A one-dimensional mixture of two Bose gases and two Fermi gases with contact repulsion

Spinless particles fill an infinite line, with ħ = 1, total density 1 and pair potentials λc δ(x − x′). We bound the ground-state energy per particle, E, at λ = 0.02, 0.2, 1 and 2.

Species | Density | Mass | c with A | c with B | c with C | c with D
A (boson) | 0.1 | 1 | 2 | 1 | 1 | 2
B (boson) | 0.6 | 1 | 1 | 2 | 4 | 0
C (fermion) | 0.2 | 1.25 | 1 | 4 | – | 2
D (fermion) | 0.1 | 2 | 2 | 0 | 2 | –

Bounds on E and e(γ) are rounded outwards (lower ones down, upper ones up). Gaps come from the printed numbers.

A Lieb–Liniger gas of density n, inverse mass μ and coupling g has the energy density μn³e(γ)/2, with γ = g/(μn). Here e rises from γ at weak coupling to π²/3, and is enclosed from its integral equation, at the unrounded γ. The lowest state of any symmetry is bosonic, so this is a lower bound for any set of species that share μ and g. Split H into such pieces, where the μ's of those that hold a species add to at most its 1/mass, and the g's of those that hold a pair to at most its λc. The pieces' energies add to a lower bound. Like fermions never meet, so their coupling counts as ∞.

λ | Piece | n | μ | g | γ | e(γ) ≥ | Energy
0.02 | ABC | 0.9 | 0.065 | 0.02 | 0.342 | 0.2645 | 0.00627
0.02 | AD | 0.2 | 0.043 | 0.02 | 2.33 | 1.158 | 0.00020
0.02 | BC | 0.8 | 0.056 | 0.02 | 0.446 | 0.3326 | 0.00477
0.02 | CD | 0.3 | 0.022 | 0.04 | 6.06 | 1.926 | 0.00057
0.02 | C | 0.2 | 0.657 | ∞ | ∞ | 3.289 | 0.00864
0.02 | D | 0.1 | 0.435 | ∞ | ∞ | 3.289 | 0.00072
So E ≥ 0.0211. Unused coupling: AD 0.02, BC 0.04.
0.2 | ABC | 0.9 | 0.38 | 0.199 | 0.582 | 0.4151 | 0.0575
0.2 | AB | 0.7 | 0.21 | 0.000999 | 0.00680 | 0.006561 | 0.0002
0.2 | AD | 0.2 | 0.41 | 0.199 | 2.43 | 1.189 | 0.0019
0.2 | BC | 0.8 | 0.34 | 0.2 | 0.735 | 0.5022 | 0.0437
0.2 | CD | 0.3 | 0.08 | 0.399 | 16.6 | 2.629 | 0.0028
0.2 | B | 0.6 | 0.07 | 0.000001 | 0.0000238 | 0.00002304 | 2×10⁻⁷
0.2 | D | 0.1 | 0.01 | ∞ | ∞ | 3.289 | 0.00002
So E ≥ 0.106. Unused coupling: AA 0.001001, AB 0.000001, AC 0.001, AD 0.201, BC 0.401, CD 0.001.
1 | ABC | 0.9 | 0.48 | 1 | 2.31 | 1.154 | 0.2019
1 | AD | 0.2 | 0.5 | 0.994 | 9.94 | 2.306 | 0.0046
1 | BC | 0.8 | 0.32 | 0.84 | 3.28 | 1.423 | 0.1166
1 | A | 0.1 | 0.02 | 0.006 | 3.00 | 1.352 | 0.00001
1 | B | 0.6 | 0.2 | 0.16 | 1.33 | 0.7923 | 0.0171
So E ≥ 0.340. Unused coupling: AD 1.006, BC 2.16, CD 2.
2 | ABC | 0.9 | 0.5 | 2 | 4.44 | 1.671 | 0.3045
2 | AD | 0.2 | 0.498 | 2 | 20.1 | 2.726 | 0.0054
2 | BC | 0.8 | 0.298 | 1.55 | 6.50 | 1.983 | 0.1513
2 | B | 0.6 | 0.202 | 0.45 | 3.71 | 1.523 | 0.0332
2 | C | 0.2 | 0.002 | ∞ | ∞ | 3.289 | 0.00003
2 | D | 0.1 | 0.002 | ∞ | ∞ | 3.289 | 3×10⁻⁶
So E ≥ 0.494. Unused coupling: AD 2, BC 4.45, CD 4.

From above, a group of species shares one Lieb–Liniger wavefunction, with μ averaged over its particles and g over its pairs. Groups that overlap are independent, and add the mean field λc n n′ for each two of their species. Separate domains divide the line; n is then the density inside one, and its energy is weighted by its share.

λ | Group | Domain (share) | n | μ | g | γ | e(γ) ≤ | Energy
0.02 | A | 1 (1) | 0.1 | 1 | 0.04 | 0.400 | 0.3030 | 0.00015
0.02 | B | 1 (1) | 0.6 | 1 | 0.04 | 0.0667 | 0.05966 | 0.00644
0.02 | C | 1 (1) | 0.2 | 0.8 | ∞ | ∞ | 3.290 | 0.01053
0.02 | D | 1 (1) | 0.1 | 0.5 | ∞ | ∞ | 3.290 | 0.00082
Mean field adds 0.01240, so E ≤ 0.0304.
0.2 | A | 1 (0.47) | 10/47 | 1 | 0.4 | 1.88 | 1.008 | 0.0023
0.2 | C | 1 (0.47) | 20/47 | 0.8 | ∞ | ∞ | 3.290 | 0.0477
0.2 | B | 2 (0.53) | 60/53 | 1 | 0.4 | 0.353 | 0.2723 | 0.1047
0.2 | D | 2 (0.53) | 10/53 | 0.5 | ∞ | ∞ | 3.290 | 0.0029
Mean field adds 0.0085, so E ≤ 0.167.
1 | A | 1 (0.36) | 5/18 | 1 | 2 | 7.20 | 2.065 | 0.0080
1 | C | 1 (0.36) | 5/9 | 0.8 | ∞ | ∞ | 3.290 | 0.0812
1 | B | 2 (0.64) | 15/16 | 1 | 2 | 2.13 | 1.096 | 0.2890
1 | D | 2 (0.64) | 5/32 | 0.5 | ∞ | ∞ | 3.290 | 0.0020
Mean field adds 0.0556, so E ≤ 0.436.
2 | A | 1 (0.34) | 5/17 | 1 | 4 | 13.6 | 2.5138 | 0.0109
2 | C | 1 (0.34) | 10/17 | 0.8 | ∞ | ∞ | 3.2899 | 0.0911
2 | B | 2 (0.66) | 10/11 | 1 | 4 | 4.40 | 1.6632 | 0.4124
2 | D | 2 (0.66) | 5/33 | 0.5 | ∞ | ∞ | 3.2899 | 0.0019
Mean field adds 0.1176, so E ≤ 0.634.

Method | λ = 0.02 | λ = 0.2 | λ = 1 | λ = 2
E ≥, pieces of one species (0.09 s per λ) | 0.0179 | 0.062 | 0.167 | 0.229
E ≥, pieces of up to two species (0.08 s) | 0.0203 | 0.094 | 0.300 | 0.434
E ≥, pieces of up to three species (0.1 s) | 0.0211 | 0.106 | 0.340 | 0.494
E ≥, pieces of up to four species (0.1 s) | 0.0211 | 0.106 | 0.340 | 0.494
E ≤, all independent | 0.0304 | 0.187 | 0.788 | 1.470
E ≤, one group | 1.4969 | 1.497 | 1.497 | 1.497
E ≤, all apart | 0.0918 | 0.276 | 0.643 | 0.870
E ≤, best grouping | 0.0304 | 0.167 | 0.436 | 0.634
best gap/upper bound | 31% | 37% | 22% | 22%